Onsager's bound for 63 ions in an anisotropic harmonic trap

63 classical point ions move in three dimensions: 40 of kind A (charge q = 1), 20 of kind B (charge q = 4) and 3 of kind C (charge q = 6). A pair at distance r has the energy qq′/r, and the trap gives each particle q(x² + y² + 9z²)/2. Enclose the lowest energy E₀.

Bounds are rounded outwards (lower ones down, upper ones up), and the balanced spring constants down. Gaps come from the printed bounds.

Onsager's idea is to smear each charge over a ball of radius a. By Newton's theorem that can only lower the repulsions, and it adds the self-energy 3q²/(5a). The result is a charged fluid, whose energy is convex in its density, so it can't lie below the fluid's equilibrium.

The fluid. A uniform ellipsoid with charge Q = 138 cancels the trap if its semi-axes have the product 3Q/11 = 414/11 and its depolarizing factors are 1/11, 1/11 and 9/11. The semi-axes X, Y, Z = 6.51596, 6.51596, 0.88645 balance spring constants of 0.99999, 0.99999, 8.99992, just below the true ones, which keeps the bound valid. Its energy is 0.9Q² R_F(X², Y², Z²) = 17139.6 × 0.2221914 ≈ 3808.272, with Carlson's elliptic integral.

Smearing also raises a particle's trap energy by (11/10)qa². The two costs are least at a³ = (3/11)q, when the ball has the fluid's density, and then total 0.9q²/a. The table uses the unrounded a.
kind | a | cost each | cost in all
A | 0.6485 | 1.38782 | 55.513
B | 1.0294 | 13.98834 | 279.767
C | 1.1784 | 27.49487 | 82.485
Subtracting 417.765 gives E₀ ≥ 3390.50.

The best of 300 numerical descents gives 3390.50 ≤ E₀ ≤ 3398.56. Smearing adds 25.32 to each of its second moments Σqx², which the table compares with the fluid's.
axis | fluid's edge | farthest particle | fluid's moment | crystal's | smeared crystal's
x | 6.52 | 5.73 | 1172 | 1129 | 1154
y | 6.52 | 5.82 | 1172 | 1128 | 1153
z | 0.89 | 0.50 | 21.69 | 0.9953 | 26.32

Overlapping balls account for 4.3% of the gap (uncertified, from unrounded values): 35 AA pairs within 1.30, the closest at 0.99 (0.7%); 44 AB pairs within 1.68, the closest at 1.33 (0.9%); 6 AC pairs within 1.83, the closest at 1.60 (0.1%); 31 BB pairs within 2.06, the closest at 1.65 (2.1%); 12 BC pairs within 2.21, the closest at 1.89 (0.4%) and 2 CC pairs within 2.36, the closest at 2.16 (0.1%). The rest is the smeared crystal's energy above the fluid's. Relative to the correlation energy, 409.7, by which the crystal undercuts the 3808.272 of the fluid, the gap is 2.0%. Other shapes, each at its best size, do no better:
smearing | lower bound | gap
hollow spheres | 3369.6 | 7.1%
Gaussian clouds | 3376.3 | 5.4%
balls of one radius, 0.974 | 3375.9 | 5.5%

By the virial theorem the trap holds a third of E₀, so in any ground state its energy is between 1130.16 and 1132.86.